The best order of 5 unequal inverse-square repellers in a linear harmonic trap

5 classical particles move on the x axis: 2 of kind A (charge q = 1, trap energy 1.5x²), 2 of kind B (charge q = 4, trap energy 1.5x²) and 1 of kind C (charge q = 4, trap energy 2x²). A pair at distance r adds qq′/r². Find the order in the ground state, and enclose its energy E₀.

Bounds, including the cost of other orders, are rounded outwards (lower ones down, upper ones up), and the closest rival's energy down and its slack up. Percentages come from the printed bounds.

Clusters first. Write each trap energy as kx²/2. The k total 16, so Lagrange's identity bounds the trap energy below by Σ_pairs kk′r²/32, and each pair can be minimized alone.
pair | number | energy | best r | minimum
AA | 1 | (9/32)r² + 1/r² | 1.373 | 1.0607
AB | 4 | (9/32)r² + 4/r² | 1.942 | 2.1213
AC | 2 | (3/8)r² + 4/r² | 1.807 | 2.4495
BB | 1 | (9/32)r² + 16/r² | 2.746 | 4.2426
BC | 2 | (3/8)r² + 16/r² | 2.556 | 4.8990
So E₀ ≥ 28.48. The sum of a triple's three such pair energies has the minimum (certified as below) AAB 6.044 (×2), AAC 6.885 (×1), BAB 9.000 (×2), BAC 10.169 (×4), BCB 16.432 (×1). Each pair lies in 3 triples, and dividing the total by 3 gives E₀ ≥ 31.36. The 5 clusters of 4, divided by 3, give 34.82.

In a fixed order each pair energy is convex in x′ − x, so it lies above its tangent at trial positions, a constant force 2qq′/r³. The particles then decouple. With G the net force on one from the others, minimizing kx²/2 − Gx gives E ≥ E_trial − Σ (kx − G)²/(2k) for that whole order. Take BAACB at −2.23, −0.99, −0.28, 0.77, 2.47. For each later particle, a row gives the distance, the pair energy and the force on that particle.
B₁ | 1.24, 2.6015, 4.196 | 1.95, 1.0519, 1.079 | 3, 1.7778, 1.185 | 4.7, 0.7243, 0.308
A₂ | 0.71, 1.9837, 5.588 | 1.76, 1.2913, 1.467 | 3.46, 0.3341, 0.193
A₃ | 1.05, 3.6281, 6.911 | 2.75, 0.5289, 0.385
C₄ | 1.7, 5.5363, 6.513
particle | G | kx | slack
B₁ | −6.768 | −6.69 | 0.0010
A₂ | −3.052 | −2.97 | 0.0011
A₃ | −0.629 | −0.84 | 0.0074
C₄ | 3.05 | 3.08 | 0.00011
B₅ | 7.399 | 7.41 | 2.0×10⁻⁵
The rows' pair energies sum to 6.1555 + 3.6091 + 4.157 + 5.5363, and the trap adds 19.3843. The minimum for BAACB is therefore in [38.8325, 38.8423].

trial for BAACB | lower | upper | gap/E₀
equal spacing 1.2 from −2.5, matched to the equilibrium | −29 | 44 | 188%
equilibrium rounded to 0.1 | 38.25 | 38.90 | 1.7%
equilibrium rounded to 0.01 | 38.8325 | 38.8423 | 0.025%
equilibrium rounded to 0.001 | 38.8416221 | 38.8416278 | 1.5×10⁻⁵%
Measured from the final upper bound, the cluster bounds leave 27%, 19% and 10%.

The closest rival, BACAB, taken at −2.33, −1.06, 0, 1.06, 2.33, has the unbalanced forces 0.033, −0.047, 0, 0.047, −0.033, so it can't go below its energy less its slack, 39.287 − 0.002 = 39.285. Certifying all 16 orders (up to reflection) at their equilibria, in interval arithmetic, took 0.02 s.
rank | order | spacings | E, at least
1 | BAACB | 1.24, 0.72, 1.05, 1.70 | 38.8416268
2 | BACAB | 1.27, 1.06, 1.06, 1.27 | 39.287
3 | BBAAC | 1.67, 1.05, 0.70, 1.17 | 40.68
4 | BAABC | 1.24, 0.71, 1.03, 1.58 | 41.37
5 | BABAC | 1.25, 1.04, 1.04, 1.18 | 41.72
6 | ABACB | 1.07, 1.08, 1.06, 1.69 | 43.99
7 | ACABB | 1.09, 1.06, 1.07, 1.66 | 44.23
8 | ABCAB | 1.06, 1.49, 1.04, 1.26 | 45.11
9 | ACBAB | 1.08, 1.46, 1.03, 1.25 | 45.94
10 | AACBB | 0.76, 1.00, 1.48, 1.65 | 46.43
11 | ABABC | 1.07, 1.07, 1.04, 1.57 | 46.68
12 | AABCB | 0.75, 0.99, 1.47, 1.67 | 46.93
13 | ABBAC | 1.05, 1.47, 1.02, 1.17 | 47.78
14 | AABBC | 0.75, 0.98, 1.45, 1.55 | 49.80
15 | ABCBA | 1.05, 1.47, 1.47, 1.05 | 51.25
16 | ABBCA | 1.04, 1.46, 1.45, 1.07 | 52.24
The first equilibrium's energy is at most 38.8416269. So 38.8416268 ≤ E₀ ≤ 38.8416269, and the ground state is BAACB. Any inequivalent order costs at least 0.44 more, about 1.1% of E₀.